Which rows of the Q and G conditions a lower bound can do without: methylhydrazine, in 6-31G

Methylhydrazine (CH₆N₂, SMILES CNN, with its heavy atoms numbered from the left). Its nuclei are fixed at these points, in Å:
C −0.011 0.244 −1.171
N2 0.14 −0.566 0.025
N3 −0.035 0.141 1.24
H4 0.783 0.992 −1.189
H5 −0.981 0.764 −1.228
H6 0.096 −0.399 −2.042
H7 −0.537 −1.325 0.023
H8 −0.832 0.785 1.199
H9 0.803 0.695 1.404
We keep 20 electrons in 36 localized RHF/6-31G orbitals, and freeze 6 core electrons. Filled in Hartree–Fock: 1 = σ(C–N2), 2 = σ(C–H4), 3 = σ(C–H5), 4 = σ(C–H6), 5 = sp(N2), 6 = σ(N2–N3), 7 = σ(N2–H7), 8 = sp(N3), 9 = σ(N3–H8), 10 = σ(N3–H9). Empty: 11 = σ*(C–N2), 12 = σ*(C–H4), 13 = σ*(C–H5), 14 = σ*(C–H6), 15 = σ*(N2–N3), 16 = σ*(N2–H7), 17 = σ*(N3–H8), 18 = σ*(N3–H9). Outer (empty, and beyond the valence shells): 19–22 = s, px, py, pz on C; 23–26 = s, px, py, pz on N2; 27–30 = s, px, py, pz on N3; 31 = s on H4; 32 = s on H5; 33 = s on H6; 34 = s on H7; 35 = s on H8; 36 = s on H9.

H is the Hamiltonian in these orbitals, defined by its integrals rounded to doubles, and E₀ is its lowest singlet energy, in this finite basis and not the continuum. Energies are in millihartree, measured from the Hartree–Fock energy, rounded to −150.12951 hartree. Hartree–Fock means the solution that our iterations reach, which need not be the lowest. Bounds are proved, rounding errors included, and other numbers are only computed. The bounds are rounded outwards, and the windows between them come from the printed numbers, as do percentages. A solve can stop short of its optimum, usually by under 0.1 millihartree, so two solves of the same program can differ slightly.

A lower bound L comes from a semidefinite program that writes H − L as a sum of squares, plus terms that vanish at this electron number and spin. The P, Q and G conditions supply the squares O†O in which O is a sum of terms a_p a_q (P), of terms a†_p a†_q (Q), or of terms a†_p a_q and a constant (G). The dual program minimizes the energy over one- and two-electron density matrices that give the vanishing terms a zero mean and no allowed square a negative one. No real state need have these relaxed density matrices. A square's mean is a quadratic form in its coefficients, so each condition says that this form's matrix has no negative eigenvalue. To write it, we normal-order the terms with respect to Hartree–Fock, and count distinct products of spin-orbital operators as orthonormal.

An upper bound comes from a trial state, for which we try two or more choices of orbitals and starting point, suggested by a rough solve of a larger program that also has squares of cubic operators, and keep the most promising. Apart from the bound, we compute the state's second-order perturbation correction, from a random sample of its terms if there are too many to sum.

A selected-CI trial state of about 1 million determinants in localized orbitals gives E₀ ≤ −344.2, and second-order perturbation theory would lower its energy by 7.6. P, Q and G give E₀ ≥ −464.1, so the window between the bounds is 119.9 wide.

Each of P, Q and G splits into blocks by the spin of O, with a row for each of its orthonormal two-operator terms. The table describes an optimal certificate. A block's weight is the sum of its squared coefficients, its rank counts the orthogonal squares that weigh over 1 millihartree, and its slack is the mean of its squares in the trial state. A spin multiplet of squares counts once in the rank, and in full in the weight.
block | rows | rank | weight | slack
singlet P | 666 | 335 | 19000 | 10.8
triplet P | 630 | 250 | 37000 | 11.1
singlet Q | 666 | 28 | 2600 | 7.9
triplet Q | 630 | 3 | 560 | 1.6
singlet G | 1296 | 266 | 43000 | 67.9
triplet G | 1296 | 154 | 20000 | 20.4

We now remove rows from Q and G, to make the program smaller. We sort the orbitals into classes: n = 5, 8 (filled, on one atom); f = 1–4, 6, 7, 9, 10 (other filled); e = 11–18 (empty valence); o = 19–36 (outer). The rows n†o of G are the terms a†_p a_q with p in n and q in o, the rows n†o† of Q are the terms a†_p a†_q, and ∗ is any orbital. Each round tries several removals, solves each roughly to find its loss, and keeps the one that loses least per row. We then solve that one accurately, so its bound can differ a little from what the loss suggests. Before solving, we find the rows' weight in the present certificate, and their deletion cost: the mean that the squares would have at the relaxed density matrices, where they now vanish, if we just deleted those terms.

A round's candidates are all such sets of rows, each within one block, that hold over 3.5% of the rows left in Q and G, counting as one any that would remove the same pairs of orbitals from the same block. With P, Q and G alone, we pass over any candidate that has 30% or more of the weight that Q and G began with. If we have more than eight to choose from, we try the four with the lowest value of (deletion cost + 0.01 × weight + 0.3)/rows^1.5, and four others at random. We leave out of the tables any whose solve doesn't converge. We stop after 11 rounds, or sooner if our losses reach half the window of P, Q and G, or if a round has fewer than four removals to compare.

Round 1, with 3888 rows of Q and G. We try 8 of the 38 candidates.
removal | rows | weight | deletion cost
(a) f†o† from singlet Q | 144 | 9.1 | 0.18
(b) ∗†∗† from singlet Q | 666 | 2600 | 0.00
(c) f†∗† from triplet Q | 252 | 540 | 0.37
(d) e†o† from triplet Q | 144 | 0.0 | 0.04
(e) o†o† from triplet Q | 153 | 0.0 | 0.00
(f) o†∗† from triplet Q | 477 | 16 | 0.28
(g) o†∗ from singlet G | 648 | 4300 | 126
(h) ∗†f from singlet G | 288 | 4800 | 355
Losses (here and below, from the unrounded bounds), smallest first: (e) 0.01, (d) 0.04, (f) 0.27, (a) 0.39, (c) 0.71, (b) 17.0, (g) 2470, (h) 6390.
We remove (e), which leaves E₀ ≥ −464.1, a window of 119.9.

Round 2, with 3735 rows of Q and G. We try 8 of the 37 candidates.
removal | rows | weight | deletion cost
(a) f†o† from singlet Q | 144 | 9.1 | 0.18
(b) e†∗† from singlet Q | 260 | 88 | 32.7
(c) f†o† from triplet Q | 144 | 15 | 0.22
(d) e†o† from triplet Q | 144 | 0.0 | 0.04
(e) o†∗† from triplet Q | 324 | 16 | 0.28
(f) f†∗ from triplet G | 288 | 13000 | 60.9
(g) e†o from triplet G | 144 | 2600 | 6.0
(h) e†∗ from triplet G | 288 | 3400 | 51.5
Losses, smallest first: (d) 0.03, (c) 0.20, (e) 0.26, (a) 0.37, (g) 5.5, (b) 15.3, (h) 51.2, (f) 60.4.
We remove (d), which leaves E₀ ≥ −464.2, a window of 120.0.

Round 3, with 3591 rows of Q and G. We try 8 of the 35 candidates.
removal | rows | weight | deletion cost
(a) f†o† from singlet Q | 144 | 9.1 | 0.18
(b) f†o† from triplet Q | 144 | 14 | 0.21
(c) o†∗† from triplet Q | 180 | 15 | 0.23
(d) ∗†∗† from triplet Q | 333 | 540 | 0.00
(e) f†o from singlet G | 144 | 15000 | 39.1
(f) e†∗ from singlet G | 288 | 7100 | 309
(g) f†o from triplet G | 144 | 8300 | 12.2
(h) e†o from triplet G | 144 | 2600 | 6.0
Losses, smallest first: (b) 0.20, (c) 0.23, (a) 0.38, (d) 0.69, (h) 5.6, (g) 9.8, (e) 340, (f) 6810.
We remove (c), which leaves E₀ ≥ −464.4, a window of 120.2.

Round 4, with 3411 rows of Q and G. We try 8 of the 32 candidates.
removal | rows | weight | deletion cost
(a) f†o† from singlet Q | 144 | 9.1 | 0.18
(b) e†o† from singlet Q | 144 | 3.3 | 3.2
(c) o†o† from singlet Q | 171 | 6.6 | 6.5
(d) o†∗† from singlet Q | 495 | 25 | 10.2
(e) ∗†∗† from singlet Q | 666 | 2600 | 0.00
(f) o†f from singlet G | 144 | 59 | 58.3
(g) ∗†f from singlet G | 288 | 4800 | 355
(h) ∗†f from triplet G | 288 | 2200 | 58.1
Losses, smallest first: (a) 0.37, (b) 3.7, (c) 6.5, (d) 8.9, (e) 17.1, (h) 56.3, (f) 194, (g) 6730.
We remove (a), which leaves E₀ ≥ −464.7, a window of 120.5.

Round 5, with 3267 rows of Q and G. We try 8 of the 31 candidates.
removal | rows | weight | deletion cost
(a) e†o† from singlet Q | 144 | 3.2 | 3.1
(b) o†∗† from singlet Q | 351 | 17 | 9.9
(c) ∗†∗† from singlet Q | 522 | 2500 | 0.00
(d) ∗†∗† from triplet Q | 153 | 390 | 0.00
(e) f†o from singlet G | 144 | 15000 | 39.3
(f) ∗†f from singlet G | 288 | 4800 | 356
(g) ∗†e from singlet G | 288 | 12000 | 257
(h) o†o from triplet G | 324 | 1700 | 2.3
Losses, smallest first: (d) 0.47, (a) 3.6, (h) 4.5, (b) 8.5, (c) 16.7, (e) 341, (g) 6810, (f) 7150.
We remove (d), which leaves E₀ ≥ −465.2, a window of 121.0.

Round 6, with 3114 rows of Q and G. We try 8 of the 30 candidates.
removal | rows | weight | deletion cost
(a) e†o† from singlet Q | 144 | 3.2 | 3.2
(b) e†∗† from singlet Q | 260 | 85 | 33.7
(c) o†∗† from singlet Q | 351 | 17 | 9.9
(d) ∗†∗† from singlet Q | 522 | 2600 | 0.00
(e) f†o from singlet G | 144 | 15000 | 39.3
(f) e†o from singlet G | 144 | 4000 | 11.5
(g) o†e from triplet G | 144 | 150 | 2.7
(h) o†∗ from triplet G | 648 | 1900 | 19.5
Losses, smallest first: (g) 2.1, (a) 3.7, (c) 8.7, (b) 15.6, (d) 17.8, (h) 28.6, (f) 56.0, (e) 341.
We remove (g), which leaves E₀ ≥ −467.3, a window of 123.1.

Round 7, with 2970 rows of Q and G. We try 8 of the 29 candidates.
removal | rows | weight | deletion cost
(a) e†o† from singlet Q | 144 | 3.4 | 3.3
(b) o†o† from singlet Q | 171 | 7.0 | 6.9
(c) o†∗† from singlet Q | 351 | 18 | 10.6
(d) ∗†∗† from singlet Q | 522 | 2700 | 0.00
(e) e†o from singlet G | 144 | 4200 | 11.9
(f) o†o from singlet G | 324 | 3900 | 18.4
(g) f†∗ from triplet G | 288 | 14000 | 64.7
(h) o†∗ from triplet G | 504 | 1700 | 17.9
Losses, smallest first: (a) 4.0, (b) 7.0, (c) 9.3, (d) 18.5, (h) 26.4, (e) 56.1, (g) 89.3, (f) 2410.
We remove (c), which leaves E₀ ≥ −476.7, a window of 132.5.

Round 8, with 2619 rows of Q and G. We try 8 of the 26 candidates.
removal | rows | weight | deletion cost
(a) f†∗† from singlet Q | 116 | 700 | 11.5
(b) e†∗† from singlet Q | 116 | 50 | 15.4
(c) ∗†∗† from singlet Q | 171 | 960 | 0.00
(d) e†∗ from singlet G | 288 | 8400 | 328
(e) o†e from singlet G | 144 | 420 | 8.2
(f) o†o from triplet G | 324 | 1900 | 2.4
(g) o†∗ from triplet G | 504 | 1900 | 22.4
(h) ∗†o from triplet G | 648 | 15000 | 27.2
Losses, smallest first: (f) 5.5, (a) 6.4, (b) 7.9, (c) 9.2, (e) 34.9, (g) 36.3, (h) 61.2, (d) 7900.
We remove (f), which leaves E₀ ≥ −482.2, a window of 138.0.

Round 9, with 2295 rows of Q and G. We try 8 of the 25 candidates.
removal | rows | weight | deletion cost
(a) ∗†∗† from singlet Q | 171 | 910 | 0.00
(b) o†f from singlet G | 144 | 64 | 63.1
(c) o†e from singlet G | 144 | 390 | 8.2
(d) o†o from singlet G | 324 | 3700 | 19.5
(e) ∗†e from singlet G | 288 | 12000 | 280
(f) o†f from triplet G | 144 | 17 | 16.6
(g) ∗†f from triplet G | 288 | 1900 | 76.5
(h) ∗†e from triplet G | 144 | 4500 | 57.6
Losses, smallest first: (a) 9.1, (f) 21.7, (c) 37.1, (h) 68.8, (g) 91.5, (b) 211, (d) 3300, (e) 7820.
We remove (a), which leaves E₀ ≥ −491.3, a window of 147.1.

Round 10, with 2124 rows of Q and G. We try 8 of the 22 candidates.
removal | rows | weight | deletion cost
(a) o†e from singlet G | 144 | 370 | 8.5
(b) o†o from singlet G | 324 | 3700 | 20.3
(c) o†∗ from singlet G | 648 | 4200 | 132
(d) ∗†f from singlet G | 288 | 5900 | 395
(e) o†f from triplet G | 144 | 17 | 16.9
(f) o†∗ from triplet G | 180 | 25 | 24.5
(g) ∗†f from triplet G | 288 | 2000 | 81.2
(h) ∗†e from triplet G | 144 | 5200 | 63.4
Losses, smallest first: (e) 22.6, (f) 32.5, (a) 37.4, (g) 99.8, (h) 111, (b) 3290, (c) 4640, (d) 10400.
We remove (e), which leaves E₀ ≥ −513.9, a window of 169.7.

Round 11, with 1980 rows of Q and G. We try 8 of the 24 candidates.
removal | rows | weight | deletion cost
(a) f†o from singlet G | 144 | 14000 | 58.1
(b) o†e from singlet G | 144 | 470 | 10.4
(c) o†o from singlet G | 324 | 3200 | 17.7
(d) o†∗ from singlet G | 648 | 3800 | 153
(e) f†∗ from triplet G | 288 | 12000 | 65.3
(f) e†∗ from triplet G | 288 | 3500 | 67.2
(g) ∗†n from triplet G | 72 | 410 | 17.7
(h) ∗†∗ from triplet G | 684 | 18000 | 0.00
Losses, smallest first: (g) 22.4, (b) 35.8, (e) 102, (f) 111, (h) 140, (a) 429, (c) 3700, (d) 5910.
We remove (h), which leaves E₀ ≥ −653.4, a window of 309.2.

In all, removing 67% of the rows of Q and G has taken the window from 119.9 to 309.2.